Using the spin of an open shell in a 2-RDM bound: 5 electrons in 7 orbitals of BeGa at 4.35 Å

BeGa, with its nuclei 4.35 Å apart along z. We keep 5 electrons in 7 localized ROHF/def2-SVP orbitals of the doublet, and freeze the other 30. Filled in the mean field: 1 = s(Ga), 2 = s(Be). Half filled: 3 = px(Ga). Empty: 4 = py(Be), 5 = px(Be), 6 = pz(Ga), 7 = pz(Be).

H = Σ h_pq E_pq + ½ Σ (pq|rs)(E_pq E_rs − δ_qr E_ps), where E_pq = a_p†a_q + b_p†b_q, and a and b annihilate up and down electrons. Our bounds are for this finite model, defined by these rounded integrals, with h_pq = h_qp, (pq|rs) = (qp|rs) = (rs|pq) and all others zero. Repulsion integrals under 2 were replaced by their mean field. All energies are in millihartree.
h11 = −1354, h22 = −1011, h33 = −992, h44 = −868, h55 = −869, h66 = −1034, h77 = −890, h12 = −10, h16 = 44, h17 = 10, h26 = 14, h27 = −66, h35 = 3, h67 = 17
(11|11) = 367, (11|22) = 122, (11|33) = 306, (11|44) = 118, (11|55) = 119, (11|66) = 325, (11|77) = 126, (22|22) = 338, (22|33) = 118, (22|44) = 338, (22|55) = 338, (22|66) = 130, (22|77) = 340, (33|33) = 290, (33|44) = 115, (33|55) = 116, (33|66) = 270, (33|77) = 121, (44|44) = 366, (44|55) = 327, (44|66) = 126, (44|77) = 329, (55|55) = 364, (55|66) = 126, (55|77) = 329, (66|66) = 319, (66|77) = 135, (77|77) = 370
(13|13) = 62, (16|16) = 70, (24|24) = 72, (25|25) = 72, (26|26) = 3, (27|27) = 73, (36|36) = 17, (45|45) = 19, (47|47) = 19, (57|57) = 19
(11|17) = −12, (11|26) = −13, (11|27) = 22, (11|35) = −11, (11|67) = 4, (22|16) = −22, (22|17) = 6, (22|26) = 19, (22|27) = 3, (22|35) = 9, (22|67) = 3, (33|17) = −9, (33|26) = −10, (33|27) = 19, (33|35) = −10, (33|67) = 2, (44|16) = −20, (44|17) = 6, (44|26) = 20, (44|35) = 9, (44|67) = 3, (55|16) = −20, (55|17) = 6, (55|26) = 20, (55|35) = 10, (55|67) = 3, (66|17) = −8, (66|26) = −13, (66|27) = 24, (66|35) = −8, (66|67) = 3, (77|16) = −24, (77|17) = 7, (77|26) = 18, (77|35) = 9, (77|67) = 3
(12|16) = −4, (12|27) = 3, (13|15) = −4, (13|25) = 4, (13|37) = −2, (13|57) = 2, (16|27) = −7, (16|35) = −2, (23|25) = 3, (24|46) = 8, (25|36) = −2, (25|56) = 8, (27|67) = 3

How cheaply can we narrow the window on the energy E of the lowest doublet, and how much comes from its spin alone? The variational 2-RDM (two-electron reduced density matrix) lower bound, or bootstrap, is a semidefinite program. Its unknowns are the one- and two-body moments (expectation values), and it minimizes ⟨H⟩ under conditions that the true state meets. The moments that it finds, the minimizer, need not be those of any state. They can be taken real, and averaged over spin rotations and the changes of orbitals' signs that leave H unchanged. For an open shell, averaging over rotations makes the program smaller but the bound weaker. We start with the sum rules ⟨N⟩ = 5, ⟨E_pq N⟩ = 5⟨E_pq⟩ and ⟨S²⟩ = ¾, and with ⟨O†O⟩ ≥ 0 for every O that removes two electrons (the P condition), adds two (Q) or moves one (G). Our plan from the start is to take the state with Sz = S in place of the average over rotations. In the first step we compare that with some cheap conditions, and then we set a target for the gap. At each later step we try further conditions, going on to larger ones, up to a limit, if none gains much. We shortlist them by their results, and from that list keep the cheapest that meets the target, or else the cheapest that gains at least half as much as the best.

For orbital 1, say, α1 = a1†a1, β1 = b1†b1, α1′ = 1 − α1, n1 = E11, m1 = 2 − n1, q1 = n1 − 1, S1 is its spin, and z1 and s1 project on zero and single occupation. A configuration lists the number of electrons in each orbital. The upper bound comes from a truncated configuration-interaction (CI) trial state, here CI in the configurations 2210000, 2010002, 2012000, 2010200, 0210020, 0010022, 0010220, 0012020, 2010011, 1110011, 2020100 and 2110010, at −3793.536. Its main configurations, with their weights rounded down, are 2210000 88.5%, 2010002 3.3%, 2012000 3.3%, 2010200 3.3%, 0210020 1.2%, 0010022 0.04%. We build several such states with the help of full CI, which is affordable here, and pick one with a small error. Full CI also guides the search, by showing how much is left to gain. Numbers are computed in floating point unless they are called proved. Proved bounds are rounded outwards. Unproved energies and gains can be off by 1 in their last digit, as we round them so that they add up. Working uses the printed numbers, an expectation value given without working uses the unrounded moments, and a 0 may be a small number rounded.

Step 1. P, Q and G give −3798.040, which leaves a gap of 4.504. We show a few of the moments, rounded, in units of 10⁻⁴. We mostly pick ones that differ a lot from the trial state's, or that a test below depends on.
moment | meaning | trial state | minimizer
q3 | excess electrons in px(Ga) | 1 | −2150
s3 | px(Ga) singly occupied | 9999 | 7827
q3n6 | excess electrons in px(Ga) times electrons in pz(Ga) | 0 | −1705
S1·S3 | spin correlation of s(Ga) and px(Ga) | 0 | 80
S1·S6 | spin correlation of s(Ga) and pz(Ga) | −2 | 13
S2·S3 | spin correlation of s(Be) and px(Ga) | 0 | 89
E31² | a pair from s(Ga) to px(Ga) | 0 | −646
Against the trial state, the minimizer changes the terms of H that move no electrons by +9.43. Among the others, it saves most on moving a pair from s(Ga) to px(Ga) (−4.01), then an electron from pz(Ga) to pz(Be) (−3.20), then an electron from s(Be) to pz(Ga) (−1.43).

In this step we search separately for inequalities that involve the total spin, and reserve up to two numbered tests for them, even if other kinds of test promise more. To find the other numbered tests, we scan thousands of simple inequalities and equations at the minimizer, and pick a few that it breaks, favouring short ones with a large estimated gain.

(1) While s(Ga) holds one electron, the other orbitals have spin 0 or 1, to make ½ in all. Then S1·S = ½(S² + S1² − (S − S1)²) is ¾ or −¼. So S1·S ≤ ¾ s1.
⟨S1·S⟩ = ⟨¾ s1 + S1·S2 + S1·S3 + S1·S4 + S1·S5 + S1·S6 + S1·S7⟩ = ¾(3) + 1 + 80 + (−1) + (−1) + 13 + (−4) ≈ 90
⟨¾ s1 − S1·S⟩ = ¾(3) − 90 ≈ −88, which is impossible. The trial state gives 1.6.

(2) Let T = S3 + S5, the spin of px(Ga) and px(Be), and R = S − T. They must couple to spin ½, so T·S = ½(S² + T² − R²) is 0 if T² = 0, and otherwise has these ranges: T² = ¾, −¼ to ¾; T² = 2, −½ to 1. So T² − T·S ≥ 0.
⟨T·R⟩ = ⟨S1·S3 + S2·S3 + S3·S4 + S3·S6 + S3·S7 + S1·S5 + S2·S5 + S4·S5 + S5·S6 + S5·S7⟩ = 80 + 89 + 5 + 78 + (−3) + (−1) + (−4) + 5 + (−42) + 15 = 222
With T·S = T² + T·R, ⟨T² − T·S⟩ = ⟨−T·R⟩ = −222, which is impossible. The trial state gives 0.

(3) X = β3 + α6 − α1′ takes integer values, so X(X − 1) ≥ 0.
⟨½X(X − 1)⟩ = ⟨α1′ − α1′β3 − α1′α6 + β3α6⟩ = 211 − 152 − 188 + 52 = −77, which is impossible. The trial state gives 1.1.

Erdahl's T1 condition is ⟨O†O + OO†⟩ ≥ 0 for any sum O of products of three annihilators. The three-body terms cancel. T2 is like T1, but for products of a creator followed by two annihilators. Braces limit O to some orbitals. Three sets in braces give the orbitals for each of O's three factors. We can ask that a few orbitals have a positive reduced density matrix, with only the electron numbers and spins that the other orbitals can complete. Its higher moments are new unknowns, shared with any other condition on those orbitals.
A condition's cost is its number of Lagrange multipliers: one for an equation or inequality, and r(r + 1)/2 for each spin block with r rows, which makes 3724 for P, Q and G. Its least eigenvalue is that of its matrix at the current minimizer, in the moments' units, with a row for each distinct product of operators. Its gain is the rise in the bound when we add it and solve again. A density matrix has a row for each allowed state. Higher moments are chosen to make the least eigenvalue as large as possible, even where kept conditions share them.
Instead of averaging over rotations, we can take the member |ψ⟩ of the multiplet with Sz = S. Its up and down moments are then separate unknowns, the sum rules say that N↑ − 3, N↓ − 2 and S₊ = Σ a_p†b_p annihilate it, and each block has one change in Sz instead of one spin.
To search for good orbitals for a type of condition, we estimate the gains of many choices, solve with up to three of the most promising, and list the best. Other candidates may just take the orbitals of a numbered test. In all we solve with 16 conditions, and list 11.
condition | cost | least eigenvalue | gain
(1) alone | 1 | – | 0.369
(3) alone | 1 | – | 0.742
(2) alone | 1 | – | 0.090
(1) for every choice of orbitals | 7 | – | 0.581
(2) for every choice of orbitals | 21 | – | 1.024
T1 on {1}{3,5,6}{3,5,6} | 51 | −134 | 2.458
(3) for every choice of orbitals | 105 | – | 1.259
T2 on {1,2,5,7}†{1}{3,5,7} | 378 | −124 | 1.071
density matrix of {1,3,5,7} | 847 | −3.3 | 1.372
T2 on {1,3,5,7} | 2380 | −126 | 1.056
P, Q and G for Sz = S | 10675 | – | 2.956
Taking Sz = S gains most in this table, but we put a low cap on the others' cost. Adding all of T1 instead would gain 3.204 at a cost of 6958. As planned, we take Sz = S from now on, and the gap falls to 1.548. We set a target of 0.3.

Step 2.
moment | meaning | trial state | minimizer
q3 | excess electrons in px(Ga) | 1 | −2011
s3 | px(Ga) singly occupied | 9999 | 7960
q3n6 | excess electrons in px(Ga) times electrons in pz(Ga) | 0 | −1776
α3 − β3 | spin density of px(Ga) | 9999 | 7880
α6 − β6 | spin density of pz(Ga) | 0 | 1791

The negative eigenvalues of the whole T2 matrix, over spin orbitals, add up to −9154 in those units, with most weight on products of the orbitals 5†67 (3%), 7†35 (3%), 5†35 (3%) and 7†67 (2%).

(4) X = α3 + β3 − β1′ takes integer values, so X(X − 1) ≥ 0.
⟨½X(X − 1)⟩ = ⟨β1′ − β1′α3 − β1′β3 + α3β3⟩ = 164 − 156 − 53 + 14 = −31, which is impossible. The trial state gives 1.4.

(5) X = m1 − q3 − n6, or 3 less the electrons in s(Ga), px(Ga) and pz(Ga), takes integer values, so X² ≥ X.
⟨X⟩ = ⟨m1 − q3 − n6⟩ = 327 − (−2011) − 2053 = 285
⟨X²⟩ = ⟨1 + 3 α1′ + 3 β1′ − α3 − β3 − α6 − β6 + 2 α1′β1′ − 2 α1′α3 − 2 β1′α3 − 2 α1′β3 − 2 β1′β3 − 2 α1′α6 − 2 β1′α6 − 2 α1′β6 − 2 β1′β6 + 2 α3β3 + 2 α3α6 + 2 β3α6 + 2 α3β6 + 2 β3β6 + 2 α6β6⟩ = 10000 + 3(163) + 3(164) − 7935 − 54 − 1922 − 131 + 2(162) − 2(139) − 2(156) − 2(52) − 2(53) − 2(160) − 2(147) − 2(129) − 2(125) + 2(14) + 2(104) + 2(35) + 2(89) + 2(50) + 2(111) = 147
⟨½X(X − 1)⟩ = ½(147) − ½(285) = −69, which is impossible. The trial state gives 5.9.

Spin-resolved P, Q and G count only the part of O|ψ⟩ whose spin equals its Sz = M ≥ 0. With O′ = [S₊, O] and O″ = [S₊, O′], its squared norm is ⟨O†O⟩ − ⟨O′†O′⟩/(2M + 2) + ⟨O″†O″⟩/(2(2M + 2)(2M + 3)). The quadrupole sum rules say that all two-body operators of spin 2 have zero expectation in a doublet.
We solve with 12 conditions, and list 11.
condition | cost | least eigenvalue | gain
(5) alone | 1 | – | 0.319
density matrix of {1,3} | 26 | – | 0.125
(5) for every choice of orbitals | 35 | – | 0.319
(4) for every choice of orbitals | 42 | – | 0.068
density matrix of {1,3,6} | 218 | – | 0.628
quadrupole sum rules | 231 | – | 0.266
density matrices of {1,2,3}, {1,3,6}, {1,3,7} and {1,6,7} | 872 | – | 0.740
spin-resolved P | 1456 | −24 | 0.020
spin-resolved Q | 1456 | −24 | 0.037
T2 on {1,5,7}†{3,5}{1,5,7} | 2592 | −106 | 0.204
spin-resolved G | 6076 | −76 | 0.198
We keep the density matrix of {1,3,6}, and the gap falls to 0.920.

Step 3.
moment | meaning | trial state | minimizer
s3 | px(Ga) singly occupied | 9999 | 9238
α3 − β3 | spin density of px(Ga) | 9999 | 9217
α6 − β6 | spin density of pz(Ga) | 0 | 686
E76 | an electron from pz(Ga) to pz(Be) | −45 | −235
E62E76 | electrons from s(Be) to pz(Ga) and from pz(Ga) to pz(Be) | 2 | 220

The negative eigenvalues of T2 add up to −6095, led by 5†67 (3%), 5†25 (3%), 1†12 (3%) and 2†22 (2%).

(6) In a doublet, the spins of s(Be) and pz(Be) are correlated equally along every axis, since S2·S7 − 3 S2z S7z has spin 2, which can't couple ½ to ½.
⟨S2·S7 − 3 S2z S7z⟩ = ⟨½ α2′α7 − ½ β2′α7 − ½ α2′β7 − a2†b7†b2a7 + ½ β2′β7⟩ = ½(358) − ½(378) − ½(344) − 0 + ½(352) = −6, which is impossible.

(7) This tests the amplitude for moving an electron from s(Be) to pz(Be) with the T2 operators u = b2†a2a6, v = b2†a2a7 and w = b6†a2a6, writing (u,v) for ⟨u†v + vu†⟩.
(u,u) = ⟨α2β2′α6 + α2′β2α6′⟩ = ⟨α2′ − α2′β2′ − α2′α6 + β2′α6⟩ = 1021 − 1018 − 348 + 329 = −16, which is already impossible
(v,v) = ⟨α2β2′α7 + α2′β2α7′⟩ = ⟨α2′ − α2′β2′ − α2′α7 + β2′α7⟩ = 1021 − 1018 − 358 + 378 = 23
(w,w) = ⟨α2α6β6′ + α2′α6′β6⟩ = ⟨α6 − α2′α6 + α2′β6 − α6β6⟩ = 828 − 348 + 108 − 136 = 452
(u,v) = ⟨−a7†a6α2′ + a7†a6β2′⟩ = −(−46) + (−75) = −29
(u,w) = ⟨b6†b2α2′ − b6†b2α6⟩ = 1 − 20 = −19
(v,w) = ⟨−a7†b6†b2a6⟩ = −123
For O = 3u + 3v + w, (O,O) = 9(−16) + 9(23) + 452 + 18(−29) + 6(−19) + 6(−123) = −859, which is impossible. The trial state gives 14.1.

We solve with 11 conditions, and list 10.
condition | cost | least eigenvalue | gain
(7) with any coefficients | 6 | −45 | 0.047
(7) for every choice of orbitals | 210 | – | 0.051
density matrix of {2,6,7} | 218 | – | 0.130
quadrupole sum rules | 231 | – | 0.076
density matrices of {1,6,7}, {2,5,6}, {2,6,7} and {5,6,7} | 872 | – | 0.263
density matrices of {1,2,3}, {1,3,6}, {1,3,7} and {1,6,7} | 872 | – | 0.112
spin-resolved Q | 1456 | −5.3 | 0.009
spin-resolved P | 1456 | −12 | 0.010
T2 on {1,2,7}†{1,6}{2,6,7} | 2592 | −49 | 0.203
spin-resolved G | 6076 | −21 | 0.074
We keep the density matrices of {1,6,7}, {2,5,6}, {2,6,7} and {5,6,7}, and the gap falls to 0.657.

Step 4. The unit is now 10⁻⁵.
moment | meaning | trial state | minimizer
s3 | px(Ga) singly occupied | 99986 | 95982
z1 | s(Ga) empty | 1337 | 1422
α3 − β3 | spin density of px(Ga) | 99985 | 95835
α6 − β6 | spin density of pz(Ga) | 0 | 3582
E76 | an electron from pz(Ga) to pz(Be) | −446 | −1560
Against the trial state, the minimizer changes the terms of H that move no electrons by +1.82. Among the others, it saves most on moving an electron from pz(Ga) to pz(Be) (−0.68), then a pair from s(Ga) to px(Ga) (−0.63), then an electron from s(Be) to pz(Ga) (−0.32).

The negative eigenvalues of T1 add up to −2108, led by 126 (31%), 136 (27%), 167 (12%) and 166 (7%). Those of T2 add up to −27082, led by 1†12 (5%), 4†24 (4%), 1†14 (3%) and 4†16 (3%).

(8) This tests a diagonal element of T2 on s(Ga) and s(Be), with u = b1†a1a2.
(u,u) = ⟨α1β1′α2 + α1′β1α2′⟩ = ⟨β1′ − α1′β1′ + α1′α2′ − β1′α2′⟩ = 1486 − 1422 + 392 − 806 = −350, which is impossible. The trial state gives 11.4.

(9) In a doublet, the spins of px(Ga) and pz(Ga) are correlated equally along every axis, since S3·S6 − 3 S3z S6z has spin 2, which can't couple ½ to ½.
⟨S3·S6 − 3 S3z S6z⟩ = ⟨−½ α3α6 + ½ β3α6 + ½ α3β6 − a3†b6†b3a6 − ½ β3β6⟩ = −½(1400) + ½(84) + ½(1339) − 1 − ½(51) = −15, which is impossible.

We solve with 16 conditions, and list 12. From a long list like this one we also drop some at random, but never the best of all.
condition | cost | least eigenvalue | gain
T2 on {1,2} | 116 | −357 | 0.008
quadrupole sum rules | 231 | – | 0.038
T1 on {1,3,5,6} | 620 | −102 | 0.057
density matrices of {1,2,4}, {1,2,6}, {1,4,6} and {2,4,6} | 872 | – | 0.067
spin-resolved P | 1456 | −30 | 0.003
spin-resolved Q | 1456 | −31 | 0.002
T1 on {1,6}{3,5}{2,3,6,7} | 1796 | −199 | 0.107
T2 on {1,2,7}†{1,6}{2,6,7} | 2592 | −463 | 0.084
T1 on {1,2,3,6,7} | 2660 | −327 | 0.108
spin-resolved G | 6076 | −123 | 0.042
T1 on {1,2,3,5,6,7} | 8610 | −338 | 0.196
T2 on {1,2,4,7}†{1,2,6}{2,4,6,7} | 14904 | −467 | 0.116
We keep T1 on {1,6}{3,5}{2,3,6,7}, and the gap falls to 0.550.

Step 5.
moment | meaning | trial state | minimizer
s3 | px(Ga) singly occupied | 99986 | 96784
α3 − β3 | spin density of px(Ga) | 99985 | 96670
α6 − β6 | spin density of pz(Ga) | 0 | 2915
E76 | an electron from pz(Ga) to pz(Be) | −446 | −1297
E72E16 | electrons from s(Be) to pz(Be) and from pz(Ga) to s(Ga) | −891 | −1439

The negative eigenvalues of T1 add up to −1325, led by 126 (40%), 167 (17%), 166 (12%) and 136 (9%). Those of T2 add up to −22398, led by 1†12 (5%), 4†24 (4%), 1†14 (3%) and 4†67 (3%).

(10) This tests the amplitude for moving two electrons from s(Be) and pz(Ga) to s(Ga) and pz(Be) with the T2 operators u = b7†a6a7 and v = b2†a1a7.
(u,u) = ⟨α6α7β7′ + α6′α7′β7⟩ = ⟨β7 + α6α7 − α6β7 − α7β7⟩ = 3497 + 155 − 177 − 3452 = 23
(v,v) = ⟨α1β2′α7 + α1′β2α7′⟩ = ⟨α1′ − α1′β2′ − α1′α7 + β2′α7⟩ = 1418 − 503 − 98 + 3553 = 4370
(u,v) = ⟨−a1†b7†b2a6⟩ = 550
For O = 10u − v, (O,O) = 100(23) + 4370 − 20(550) = −4330, which is impossible. The trial state gives 1374.

condition | cost | least eigenvalue | gain
T2 on {2,7}†{7}{1,6} | 176 | −48 | 0.003
quadrupole sum rules | 231 | – | 0.024
density matrices of {1,2,4}, {1,2,6}, {2,4,6} and {4,6,7} | 872 | – | 0.072
spin-resolved P | 1456 | −18 | 0.003
spin-resolved Q | 1456 | −7.3 | 0.001
spin-resolved G | 6076 | −76 | 0.024
T2 on {1,2,6,7} | 8432 | −405 | 0.122
T1 on {1,2,3,5,6,7} | 8610 | −287 | 0.089
We keep the density matrices of {1,2,4}, {1,2,6}, {2,4,6} and {4,6,7}, and the gap falls to 0.478.

Step 6.
moment | meaning | trial state | minimizer
q3 | excess electrons in px(Ga) | 14 | −2393
s3 | px(Ga) singly occupied | 99986 | 97502
α3 − β3 | spin density of px(Ga) | 99985 | 97399
α6 − β6 | spin density of pz(Ga) | 0 | 2281
E76 | an electron from pz(Ga) to pz(Be) | −446 | −1186

The negative eigenvalues of T1 add up to −578, led by 136 (21%), 167 (18%), 166 (16%) and 237 (6%). Those of T2 add up to −9193, led by 2†16 (3%), 1†17 (3%), 5†35 (3%) and 7†67 (3%).

(11) In a doublet, the spins of s(Ga) and px(Ga) are correlated equally along every axis, since 3 S1z S3z − S1·S3 has spin 2, which can't couple ½ to ½.
⟨3 S1z S3z − S1·S3⟩ = ⟨−½ α1′α3 + ½ β1′α3 + ½ α1′β3 + a1†b3†b1a3 − ½ β1′β3⟩ = −½(1379) + ½(1396) + ½(58) + (−3) − ½(85) = −8, which is impossible.

We solve with 11 conditions, and list 10.
condition | cost | least eigenvalue | gain
quadrupole sum rules | 231 | – | 0.019
density matrices of {1,2,7}, {1,4,7}, {2,3,5} and {3,4,5} | 872 | – | 0.012
spin-resolved P | 1456 | −7.2 | 0.001
spin-resolved Q | 1456 | −12 | 0.001
T1 on {1,2,3,6,7} | 2660 | −86 | 0.021
spin-resolved G | 6076 | −81 | 0.018
T2 on {1,2,6,7} | 8432 | −184 | 0.074
T1 on {1,2,3,5,6,7} | 8610 | −106 | 0.049
all of T1 | 23016 | −106 | 0.050
T2 on {1,2,3,5,6,7}†{1,5,6}{1,2,5,6,7} | 35550 | −103 | 0.113
We keep T2 on {1,2,6,7}, and the gap falls to 0.404.

We stop here, at our limit of six steps.

T2′ extends T2 by letting each of its two squares add its own single annihilators, on any of the same orbitals, to O.
The bound falls short of the target. All three spin-resolved conditions and the quadrupole sum rules, in place of our additions, would leave 1.107. Leaving out each addition in turn would lose 0.005, 0.059, 0.097, 0.024 and 0.074. For comparison, P, Q and G for Sz = S would leave 0.577 with all of T1 at a cost of 23016, or 0.211 with all of T2′ at a cost of 276276.

For the conditions that we kept, the Lagrange multipliers write H as a constant plus terms with nonnegative expectation values (a sum-of-squares certificate, too long to print). Rounding them and the trial state, checking in exact arithmetic and rounding the result outwards proves −3793.940 ≤ E ≤ −3793.535.
Evaluating the certificate in the trial state shows where the remaining gap is, rounded so as to add up: 0.053 in P, 0.039 in Q, 0.208 in G, 0.005 in the density matrix of {1,3,6}, 0.016 in the density matrices of {1,6,7}, {2,5,6}, {2,6,7} and {5,6,7}, 0.026 in T1 on {1,6}{3,5}{2,3,6,7}, 0.016 in the density matrices of {1,2,4}, {1,2,6}, {2,4,6} and {4,6,7} and 0.041 in T2 on {1,2,6,7}. Full CI gives −3793.738, so 0.202 of the gap is the trial state's own error.